Low levels of the cut-off Coulomb potential, bounded by tangent power laws

In the continuum in three dimensions, H = −½∇² + V(r) in atomic units, with V(r) = −1/(r + 0.5). A level (n,ℓ) has n radial nodes and angular momentum ℓ. Bound (0,0), (0,1), (1,0), (1,1), (0,3), (2,0), (1,2), (0,4) and (3,0), with errors relative to each level's binding energy.

Bounds are rounded outwards (lower ones down, upper ones up). Errors and gaps come from the printed numbers.

Here V′ = 4/(1 + 2r)² is positive, and V″ = −2/(0.5 + r)³. If V is a convex function of h(r), each tangent c + a h lies below V and bounds every level from below, by min–max. Concavity gives upper bounds. Any contact radius t is valid. The tables round the best t, and give the tangent's a and c, the level in the potential a h, and the bound that results. Errors are measured from the middle of the node count's intervals, in the last table.

For h = −1/r, rV″ + 2V′ = 8/(1 + 2r)³ is positive, so V is convex in h. Then a = t²/(0.5 + t)² and c = −2/(1 + 2t)². The Coulomb levels give E ≥ c − 0.5a²/N², with N = n + ℓ + 1. This is best where t³V′ = t³/(0.5 + t)² equals N².
level | N | t | a | c | level of a h | lower | error
(0,0) | 1 | 1.68 | 0.5939 | −0.1052 | −0.1764 | −0.282 | 15%
(0,1) | 2 | 4.9 | 0.8234 | −0.01715 | −0.08475 | −0.1019 | 4.3%
(1,0) | 2 | 4.9 | 0.8234 | −0.01715 | −0.08475 | −0.1019 | 21%
(1,1) | 3 | 9.9 | 0.9062 | −0.00462 | −0.04562 | −0.0503 | 7.1%
(0,3) | 4 | 17 | 0.94367 | −0.001633 | −0.027829 | −0.02947 | 0.77%
(2,0) | 3 | 9.9 | 0.9062 | −0.00462 | −0.04562 | −0.0503 | 19%
(1,2) | 4 | 17 | 0.94367 | −0.001633 | −0.027829 | −0.02947 | 3.0%
(0,4) | 5 | 26 | 0.96262015 | −0.0007120 | −0.0185328 | −0.019245 | 0.40%
(3,0) | 4 | 17 | 0.9437 | −0.00163 | −0.02783 | −0.0295 | 16%

For h = r², rV″ − V′ = −4(1 + 6r)/(1 + 2r)³ is negative, so V is concave in h. Then a = 2/(t(1 + 2t)²) and c = −2(1 + 3t)/(1 + 2t)². The oscillator gives E ≤ c + M√(0.5a), with M = 4n + 2ℓ + 3. This is best where t³V′ = t³/(0.5 + t)² equals 0.25M².
level | M | t | a | c | level of a h | upper | error
(0,0) | 3 | 3 | 0.013605 | −0.4082 | 0.2474 | −0.160 | 35%
(0,1) | 5 | 7.2 | 0.0011713 | −0.19059 | 0.12100 | −0.0695 | 29%
(1,0) | 7 | 13.2 | 0.00020182 | −0.10816 | 0.07032 | −0.0378 | 55%
(1,1) | 9 | 21 | 0.00005151 | −0.06923 | 0.04567 | −0.0235 | 50%
(0,3) | 9 | 21 | 0.00005151 | −0.06923 | 0.04567 | −0.0235 | 20%
(2,0) | 11 | 31 | 0.00001626 | −0.04737 | 0.03136 | −0.0160 | 62%
(1,2) | 11 | 31 | 0.00001626 | −0.04737 | 0.03136 | −0.0160 | 44%
(0,4) | 11 | 31 | 0.00001626 | −0.04737 | 0.03136 | −0.0160 | 17%
(3,0) | 15 | 57 | 2.653×10⁻⁶ | −0.02601 | 0.01728 | −0.0087 | 66%

For h = r, V″ = −2/(0.5 + r)³ is negative, so V is concave in h. Then a = 4/(1 + 2t)² and c = −2(1 + 4t)/(1 + 2t)². By scaling, E ≤ c + 0.5ε(2a)^(2/3), where ε is a node-count bound for −∇² + r.
level | ε | t | a | c | level of a h | upper | error
(0,0) | 2.3382 | 2.7 | 0.09766 | −0.5762 | 0.3936 | −0.182 | 26%
(0,1) | 3.3613 | 6.5 | 0.0204082 | −0.27551 | 0.19924 | −0.0762 | 22%
(1,0) | 4.088 | 11.1 | 0.0074316 | −0.16870 | 0.12356 | −0.0451 | 46%
(1,1) | 4.8845 | 18.2 | 0.002860 | −0.10552 | 0.07811 | −0.0274 | 42%
(0,3) | 5.051 | 20 | 0.0023795 | −0.09637 | 0.07145 | −0.0249 | 15%
(2,0) | 5.5206 | 26 | 0.001423994 | −0.0747597 | 0.0554602 | −0.0192 | 55%
(1,2) | 5.6298 | 27 | 0.0013223 | −0.07207 | 0.05383 | −0.0182 | 36%
(0,4) | 5.7945 | 30 | 0.001075 | −0.06504 | 0.04826 | −0.0167 | 13%
(3,0) | 6.7868 | 47 | 0.0004432 | −0.04188 | 0.03131 | −0.0105 | 59%

A validated node count gives the true levels. They are shown with the gap between the best bounds above, the uncertified mean radius, and the local power 1 + rV″/V′ there:
level | E between | envelope gap | ⟨r⟩ | power
(0,0) | −0.2446 and −0.2445 | 41% | 2.62 | −0.68
(0,1) | −0.09766 and −0.09765 | 26% | 6.19 | −0.85
(1,0) | −0.08416 and −0.08415 | 67% | 8.44 | −0.89
(1,1) | −0.04695 and −0.04694 | 49% | 14.5 | −0.93
(0,3) | −0.029244 and −0.029243 | 16% | 19.1 | −0.95
(2,0) | −0.04227 and −0.04226 | 74% | 17.3 | −0.94
(1,2) | −0.028612 and −0.028611 | 39% | 22.7 | −0.96
(0,4) | −0.0191689 and −0.0191688 | 13% | 28.6 | −0.97
(3,0) | −0.02536 and −0.02535 | 75% | 29.1 | −0.97

Of the eight steps between these levels in order of energy, the envelopes prove (0,0) < (0,1). Convexity in −1/r itself (Baumgartner–Grosse–Martin) puts (1,0) above (0,1), (2,0) above (1,1) and (1,2) above (0,3), in fact by 0.014, 0.0047 and 0.00063. Concavity in r² puts (1,1) below (0,3), (2,0) below (1,2) and (1,2) below (0,4), in fact by 0.018, 0.014 and 0.0094.